Sharing the field among bonds: the XYZ model in a field on an infinite decorated chain of three sites per cell

Each site has a spin ½ with Pauli matrices X, Y, Z, and a string is a product of these. H is the sum of h over all shifts of the site numbers by multiples of 3. Enclose the ground-state energy per cell, e₀, for
  (a) h = −3X₁X₃ + Z₁Z₃ − 3X₁X₄ + Y₁Y₄ − 2X₂X₃ − Z₂Z₃ − 2X₃X₄ − 2Y₃Y₄ − Z₃Z₄ − 8Z₁ − 8Z₂ − 2Z₃
  (b) h = −4X₁X₃ + 2Z₁Z₃ − 4X₁X₄ + Z₁Z₄ − 5X₂X₃ − 2Y₂Y₃ − Z₂Z₃ − 5X₃X₄ − Y₃Y₄ − Z₃Z₄ − Z₁ − 6Z₂ − 2Z₃
  (c) h = −4X₁X₃ − 4X₁X₄ − Y₁Y₄ − 3X₂X₃ − Y₂Y₃ − 4X₃X₄ + 2Z₃Z₄ − 4Z₁ − Z₂ − 6Z₃

Bounds are rounded outwards (lower ones down, upper ones up). Percentages come from the rounded numbers as printed.

(a) Giving each term its own lowest eigenvalue, e₀ ≥ −34. On one bond, ZZ = q = ±1 is conserved, so YY = −qXX and the second Z is q times the first. That leaves two anticommuting strings, so xXX + yYY + zZZ with fields −b and −b′ has the lowest level qz − √((x − qy)² + (b + qb′)²), listed below for q = 1 and then −1. Each site's field may be divided among its bonds so as to raise the total. Split h, up to shifts, into the left sides of
  −3X₁X₃ + Z₁Z₃ − 3Z₁ − (3/2)Z₃ ≥ min(1 − √(3² + (9/2)²), −1 − √(3² + (3/2)²)) = 1 − 3√13/2
  −3X₁X₄ + Y₁Y₄ − (3/2)Z₁ − 3Z₄ ≥ min(−√(4² + (9/2)²), −√(2² + (3/2)²)) = −√145/2
  −2X₂X₃ − Z₂Z₃ − 8Z₂ + Z₃ ≥ min(−1 − √(2² + 7²), 1 − √(2² + 9²)) = −1 − √53
  −2X₃X₄ − 2Y₃Y₄ − Z₃Z₄ − (3/2)Z₃ − (1/2)Z₄ ≥ min(−1 − √(0² + 2²), 1 − √(4² + 1²)) = 1 − √17
So e₀ ≥ 1 − 3√13/2 − √17 − √53 − √145/2 ≥ −21.8324.

For an upper bound, take these blocks side by side (unnormalized, with Z = 1 on ↑), repeated every three sites:
  5|↑⟩ + 2|↓⟩ on site 1, with ⟨X₁⟩ = 20/29, ⟨Y₁⟩ = 0, ⟨Z₁⟩ = 21/29
  7|↑⟩ + |↓⟩ on site 2, with ⟨X₂⟩ = 7/25, ⟨Z₂⟩ = 24/25
  2|↑⟩ + |↓⟩ on site 3, with ⟨X₃⟩ = 4/5, ⟨Y₃⟩ = 0, ⟨Z₃⟩ = 3/5
A term's mean is the product of its parts' means in the blocks. This gives ⟨h⟩ = −3·(20/29)·(4/5) + (21/29)·(3/5) − 3·(20/29)·(20/29) − 2·(7/25)·(4/5) − (24/25)·(3/5) − 2·(4/5)·(20/29) − (3/5)·(21/29) − 8·(21/29) − 8·(24/25) − 2·(3/5) ≤ −19.8825.

Hence −21.8324 ≤ e₀ ≤ −19.8825, a gap of 9.8% of the trial energy's depth below the spectrum's mean (at 0). A ring of 12 sites gives −20.401 (uncertified).

(b) Term by term, e₀ ≥ −35. Split h, up to shifts, into the left sides of
  −4X₁X₃ + 2Z₁Z₃ − Z₁ − Z₃ ≥ min(2 − √(4² + 2²), −2 − √(4² + 0²)) = −6
  −4X₁X₄ + Z₁Z₄ ≥ min(1 − √(4² + 0²), −1 − √(4² + 0²)) = −5
  −5X₂X₃ − 2Y₂Y₃ − Z₂Z₃ − 6Z₂ − (1/2)Z₃ ≥ min(−1 − √(3² + (13/2)²), 1 − √(7² + (11/2)²)) = −1 − √205/2
  −5X₃X₄ − Y₃Y₄ − Z₃Z₄ − (1/2)Z₃ ≥ min(−1 − √(4² + (1/2)²), 1 − √(6² + (1/2)²)) = −1 − √65/2
So e₀ ≥ −13 − √65/2 − √205/2 ≥ −24.1901.

For an upper bound, take these blocks side by side, repeated every three sites:
  |↑⟩ + |↓⟩ on site 1, with ⟨X₁⟩ = 1, ⟨Y₁⟩ = ⟨Z₁⟩ = 0
  3|↑⟩ + |↓⟩ on site 2, with ⟨X₂⟩ = 3/5, ⟨Y₂⟩ = 0, ⟨Z₂⟩ = 4/5
  5|↑⟩ + 4|↓⟩ on site 3, with ⟨X₃⟩ = 40/41, ⟨Y₃⟩ = 0, ⟨Z₃⟩ = 9/41
This gives ⟨h⟩ = −4·(40/41) − 4 − 5·(3/5)·(40/41) − (4/5)·(9/41) − 5·(40/41) − 6·(4/5) − 2·(9/41) = −866/41 ≤ −21.1219.

Hence −24.1901 ≤ e₀ ≤ −21.1219, a gap of 15% of the trial energy's depth below the spectrum's mean (at 0). A ring of 12 sites gives −21.265.

(c) Term by term, e₀ ≥ −30. Split h, up to shifts, into the left sides of
  −4X₁X₃ − (1/2)Z₃ ≥ min(−√(4² + (1/2)²), −√(4² + (1/2)²)) = −√65/2
  −4X₁X₄ − Y₁Y₄ − (1/2)Z₄ ≥ min(−√(3² + (1/2)²), −√(5² + (1/2)²)) = −√101/2
  −3X₂X₃ − Y₂Y₃ − Z₂ − 2Z₃ ≥ min(−√(2² + 3²), −√(4² + 1²)) = −√17
  −4X₃X₄ + 2Z₃Z₄ − (7/2)Z₃ − (7/2)Z₄ ≥ min(2 − √(4² + 7²), −2 − √(4² + 0²)) = 2 − √65
So e₀ ≥ 2 − √17 − 3√65/2 − √101/2 ≥ −19.2415.

For an upper bound, take these blocks side by side, repeated every three sites:
  3|↑⟩ − 2|↓⟩ on site 2, with ⟨X₂⟩ = −12/13, ⟨Y₂⟩ = 0, ⟨Z₂⟩ = 5/13
  6|↑↑⟩ − 5|↑↓⟩ − 4|↓↑⟩ + 3|↓↓⟩ on sites 3 and 4, with ⟨X₃⟩ = −39/43, ⟨Y₃⟩ = ⟨Y₄⟩ = 0, ⟨Z₃⟩ = 18/43, ⟨X₄⟩ = −42/43, ⟨Z₄⟩ = 9/43, ⟨X₃X₄⟩ = 38/43, ⟨Z₃Z₄⟩ = 2/43
This gives ⟨h⟩ = −4·(−42/43)·(−39/43) − 4·(−42/43)·(−42/43) − 3·(−12/13)·(−39/43) − 4·(38/43) + 2·(2/43) − 4·(9/43) − 5/13 − 6·(18/43) ≤ −17.0465.

Hence −19.2415 ≤ e₀ ≤ −17.0465, a gap of 13% of the trial energy's depth below the spectrum's mean (at 0). A ring of 12 sites gives −17.103.